Lower bounds from smaller clusters, for charges (+2, −2, +3, −1, −2) of masses (5, 5, 3, 3, 1) in a plane

Five point charges move in a continuous plane, with H = Σ pᵢ²/2mᵢ + Σᵢ<ⱼ qᵢqⱼ/rᵢⱼ and ħ = 1. Particles 1 to 5 have charges +2, −2, +3, −1, −2 and masses 5, 5, 3, 3, 1. E is the bottom of the spectrum, at zero total momentum. Labels such as 12 name groups of particles. Bound E by splitting H.

Bounds are rounded outwards (lower ones down, upper ones up). Gaps, and percentages of them, come from the printed numbers.

If H is split into pieces, E is at least the sum of their ground energies. An attraction −g/r with kinetic energy νk²/2, where the momentum k is conjugate to the separation, has the ground energy −2g²/ν. An isolated pair has ν = 1/mᵢ + 1/mⱼ:
attracting pairs | g | ν | energy alone
12 | 4 | 0.4 | −80
14 | 2 | 8/15 | −15
15 | 4 | 1.2 | −80/3
23 | 6 | 8/15 | −135
34 | 3 | 2/3 | −27
35 | 6 | 4/3 | −54

Drop the repulsions (13, 24, 25, 45) and divide each particle's kinetic energy equally among its attractions. Rounded down, the pairs get ν₁₂ = 1/6; ν₁₄ = 7/30; ν₁₅ = 17/30; ν₂₃ = 0.2111; ν₃₄ = 5/18; ν₃₅ = 11/18, so E ≥ −2[16/(1/6) + 4/(7/30) + 16/(17/30) + 36/0.2111 + 9/(5/18) + 36/(11/18)] ≥ −806.45. Better, particle 1 gives 0.9 to 12 and 0.1 to 14; 2 gives 0.52 to 12 and 0.48 to 23; 3 gives 0.99 to 23 and 0.01 to 34; 4 gives 0.37 to 14 and 0.63 to 34; 5 gives 0.4 to 15 and 0.6 to 35. Then ν₁₂ = 0.284; ν₁₄ = 0.1433; ν₁₅ = 0.4; ν₂₃ = 0.426; ν₃₄ = 0.2133; ν₃₅ = 0.6, and E ≥ −2[16/0.284 + 4/0.1433 + 16/0.4 + 36/0.426 + 9/0.2133 + 36/0.6] ≥ −621.91.

At zero total momentum p₁ can be eliminated, and any combination Σcₙpₙ with cⱼ − cᵢ = 1 (and c₁ = 0) is conjugate to the separation of i and j. A semidefinite program picks
k₁₂ = p₂ + 0.726p₃ + 0.522p₄ + 0.511p₅, ν₁₂ = 0.323
k₁₄ = 0.233p₂ + 0.299p₃ + p₄ + 0.232p₅, ν₁₄ = 0.241
k₁₅ = 0.166p₂ + 0.23p₃ + 0.169p₄ + p₅, ν₁₅ = 0.566
k₂₃ = −0.294p₂ + 0.706p₃ + 0.158p₄ + 0.21p₅, ν₂₃ = 0.467
k₃₄ = −0.089p₂ − 0.313p₃ + 0.687p₄ − 0.083p₅, ν₃₄ = 0.366
k₃₅ = −0.071p₂ − 0.222p₃ − 0.05p₄ + 0.778p₅, ν₃₅ = 0.845
To three decimals, Σνk² is 0.399p₂² + 0.532p₃² + 0.532p₄² + 1.198p₅² + 0.399p₂·p₃ + 0.399p₂·p₄ + 0.398p₂·p₅ + 0.398p₃·p₄ + 0.399p₃·p₅ + 0.399p₄·p₅, and twice the kinetic energy is 0.4p₂² + 0.533p₃² + 0.533p₄² + 1.2p₅² + 0.4p₂·p₃ + 0.4p₂·p₄ + 0.4p₂·p₅ + 0.4p₃·p₄ + 0.4p₃·p₅ + 0.4p₄·p₅. Unrounded, the latter minus the former is positive semidefinite. So E ≥ −2[16/0.323 + 4/0.241 + 16/0.566 + 36/0.467 + 9/0.366 + 36/0.845] ≥ −477.37.

A triple can also keep part of a repulsion. Each takes a positive part of the kinetic form, which fixes its three ν (rounded here, with their shares of the isolated values; the rest of each is spent in triples that lack that pair). Its energy is at least inf (hφ)/φ for its Hamiltonian h and any φ > 0 (Barta). Here log φ is a polynomial of 255 terms in compactified distances, and Bernstein expansions verify the infimum. With optimized shares:
124: potential −0.16/r₁₂ − 0.28/r₁₄ + 0.22/r₂₄, with ν₁₂ = 0.01828 (4.6%), ν₁₄ = 0.04619 (8.7%), ν₂₄ = 0.01173 (2.2%). Its pair 14 alone would have −3.395, and the triple is above −3.744.
125: potential −0.44/r₁₂ − 0.96/r₁₅ + 0.76/r₂₅, with ν₁₂ = 0.04783 (12%), ν₁₅ = 0.17953 (15%), ν₂₅ = 0.05789 (4.8%). Its pair 15 alone would have −10.27, and the triple is above −10.434.
145: potential −1.14/r₁₄ − 1.28/r₁₅ + 1.56/r₄₅, with ν₁₄ = 0.1757 (33%), ν₁₅ = 0.2180 (18%), ν₄₅ = 0.0748 (5.6%). Its pair 15 alone would have −15.03, and the triple is above −15.297.
123: potential −3.4/r₁₂ − 3.12/r₂₃ + 4.26/r₁₃, with ν₁₂ = 0.3044 (76%), ν₂₃ = 0.2564 (48%), ν₁₃ = 0.1082 (20%). Its pair 12 alone would have −75.95, and the triple is above −77.175.
234: potential −1.02/r₂₃ − 2.1/r₃₄ + 1.78/r₂₄, with ν₂₃ = 0.09478 (18%), ν₃₄ = 0.33116 (50%), ν₂₄ = 0.09895 (19%). Its pair 34 alone would have −26.63, and the triple is above −27.091.
235: potential −1.86/r₂₃ − 3.9/r₃₅ + 3.24/r₂₅, with ν₂₃ = 0.1713 (32%), ν₃₅ = 0.6418 (48%), ν₂₅ = 0.2566 (21%). Its pair 35 alone would have −47.40, and the triple is above −48.114.
345: potential −0.33/r₃₄ − 0.36/r₃₅ + 0.44/r₄₅, with ν₃₄ = 0.04890 (7.3%), ν₃₅ = 0.05789 (4.3%), ν₄₅ = 0.02793 (2.1%). Its pair 35 alone would have −4.477, and the triple is above −4.550.
134: potential −0.58/r₁₄ − 0.57/r₃₄ + 0.48/r₁₃, with ν₁₄ = 0.1246 (23%), ν₃₄ = 0.1203 (18%), ν₁₃ = 0.0047 (0.88%). Its pair 34 alone would have −5.401, and the triple is above −7.885.
135: potential −1.76/r₁₅ − 1.74/r₃₅ + 1.26/r₁₃, with ν₁₅ = 0.4884 (41%), ν₃₅ = 0.4631 (35%), ν₁₃ = 0.0080 (1.5%). Its pair 35 alone would have −13.08, and the triple is above −20.984.
So E ≥ −3.744 − 10.434 − 15.297 − 77.175 − 27.091 − 48.114 − 4.550 − 7.885 − 20.984 ≥ −215.28.

From above, 300 correlated Gaussians give E ≤ −175.44, in ball arithmetic. Relative to that energy:
pieces | E ≥ | gap | seconds
pairs, equal shares | −806.45 | 360% | –
pairs, tuned shares | −621.91 | 254% | –
pairs, mixed momenta | −477.37 | 172% | 0.06
triples | −215.28 | 23% | 450
Thus −215.28 ≤ E ≤ −175.44, from the row for triples. Triples close 87% of the gap that pairs leave.

The rest is uncertified. The triples' own trial energies add up to −212.07, so up to about 8.1% of their gap comes from bounding them, and the rest from the splitting. With the repulsions dropped, the best triples would give about −458. In the Gaussian state the repulsion is 62.4 (13), 20.8 (24), 39.8 (25) and 15.0 (45), or 46% of the pairs' gap of 301.93. Each triple's mean in that state exceeds its bound. The last column is the loss, relative to |E|, of the best splitting without that triple and its copies.
triple | mean | excess, over all copies | loss without it
124 | −2.199 | 1.545 | under 0.5%
125 | −6.165 | 4.269 | 0.93%
145 | −9.055 | 6.242 | 2.3%
123 | −71.373 | 5.802 | 30%
234 | −22.125 | 4.966 | 7.0%
235 | −41.021 | 7.093 | 16%
345 | −2.311 | 2.239 | under 0.5%
134 | −5.308 | 2.577 | 0.73%
135 | −15.893 | 5.091 | 3.7%

The relaxations' optimal ⟨1/r⟩, beside the Gaussian state's:
pairs | coupling | pairs' optimum | triples' optimum | Gaussians
12 | −4 | 49.5 | 27 | 16.9
13 | +6 | dropped | 8.8 | 10.4
14 | −2 | 33.2 | 17 | 12.5
15 | −4 | 28.3 | 15 | 12.6
23 | −6 | 51.4 | 31 | 39.9
24 | +2 | dropped | 8.3 | 10.4
25 | +4 | dropped | 7.2 | 9.95
34 | −3 | 32.8 | 17 | 11.8
35 | −6 | 28.4 | 16 | 11.9
45 | +2 | dropped | 5.3 | 7.51